Anisotropic chiral Rabi model: fourth level of a sector

A doublet (σz = ±1, σ₊ = σ₋† = |↑⟩⟨↓|) couples to untruncated oscillators a and b. In units of a's quantum,
H = a†a + b†b + 0.5σz + 0.8(aσ₊ + a†σ₋) + 0.4(b†σ₊ + bσ₋).
Enclose the fourth-lowest eigenvalue E among the states that H connects to |0,0,↓⟩ (no quanta in a, none in b).

Bounds are rounded outwards (lower ones down, upper ones up). Gaps come from the printed numbers.

aσ₊ annihilates |0,0,↓⟩, and b†σ₊ and a†σ₋ alternately generate |0,0,↓⟩, |0,1,↑⟩, |1,1,↓⟩, |1,2,↑⟩, |2,2,↓⟩, …. In this chain d(n) = ⟨n|H|n⟩ and β(n) = ⟨n−1|H|n⟩², counting sites from 0.
|j,j,↓⟩: d(2j) = j + j − 0.5 = 2j − 0.5, β(2j) = 0.64j.
|j,j+1,↑⟩: d(2j+1) = j + (j+1) + 0.5 = 2j + 1.5, β(2j+1) = 0.16(j+1).
Thus d = −0.5, 1.5, 1.5, 3.5, 3.5, 5.5, 5.5, 7.5, … and β = 0, 0.16, 0.64, 0.32, 1.28, 0.48, 1.92, 0.64, ….

For any weight q > 0, a link can lower the energy by at most qψ(n)² + (β/q)ψ(n−1)², by a completed square. So H ≥ diag R, with R(n) = d(n) − q(n) − β(n+1)/q(n+1) and q(0) = 0. For the tail, q(2j) = 0.64j and q(2j+1) = 0.64(j+1) give
R(2j) = 2j − 0.5 − 0.64j − 0.25 = 1.36j − 0.75,
R(2j+1) = 2j + 1.5 − 0.64(j+1) − 1 = 1.36j − 0.14.
Beyond site 7, R(n) ≥ R(8) = 4.69 ≥ x = 2.549, so there the pivots of H − x, eliminated inwards by p(n) = d(n) − x − β(n+1)/p(n+1), are at least q(n). From q(8) = 2.56, rounding down:
p(7): 4.951 − 2.56/2.56 → 3.951
p(6): 2.951 − 0.64/3.951 → 2.789
p(5): 2.951 − 1.92/2.789 → 2.262
p(4): 0.951 − 0.48/2.262 → 0.738
p(3): 0.951 − 1.28/0.738 → −0.784
p(2): −1.049 + 0.32/0.784 → −0.641
p(1): −1.049 + 0.64/0.641 → −0.051
p(0): −3.049 + 0.16/0.051 → 0.088
With three negative pivots, Sylvester's law of inertia allows at most three levels below x, so E ≥ 2.549.

Cutting the chain after site 7 can only raise each level (Ritz). At x = 2.551, rounding up:
p(7): 4.949 → 4.949
p(6): 2.949 − 0.64/4.949 → 2.82
p(5): 2.949 − 1.92/2.82 → 2.269
p(4): 0.949 − 0.48/2.269 → 0.738
p(3): 0.949 − 1.28/0.738 → −0.785
p(2): −1.051 + 0.32/0.785 → −0.643
p(1): −1.051 + 0.64/0.643 → −0.055
p(0): −3.051 + 0.16/0.055 → −0.141
Four are negative, so E < 2.551.

Likewise, with more digits and enough sites to converge, for levels 1 to 5:
level | uncoupled | lower | upper
1 | −0.5 | −0.5904 | −0.5903
2 | 1.5 | 0.6875 | 0.6876
3 | 1.5 | 2.0583 | 2.0584
4 | 3.5 | 2.5499 | 2.5500
5 | 3.5 | 3.9386 | 3.9387
Levels 3 and 4 stay at least 0.491 apart.

Levels 3 to 5 have the mean spacing D ≈ 0.940. Each row is a separate certificate, whose pivots keep more digits than the worked ones.
last site kept | lower (pivots) | upper (chain cut there) | gap/D | time
3 | 1.97 (tail) | 3.68 | 1.8 | 4 ms
4 | 2.536 | 2.629 | 0.099 | 5 ms
5 | 2.538 | 2.568 | 0.032 | 2 ms
7 | 2.54977 | 2.55004 | 2.9e-4 | 2 ms
8 | 2.5499071 | 2.5499143 | 7.7e-6 | 2 ms
10 | 2.5499108537 | 2.5499108631 | 1.0e-8 | 3 ms
(tail): set by the least R further out.

The uncertified eigenvector's largest weights are 35% on |2,2,↓⟩, 28% on |1,1,↓⟩ and 18% on |0,1,↑⟩, with ⟨a†a⟩ ≈ 1.21, ⟨b†b⟩ ≈ 1.57 and ⟨σz⟩ ≈ −0.278.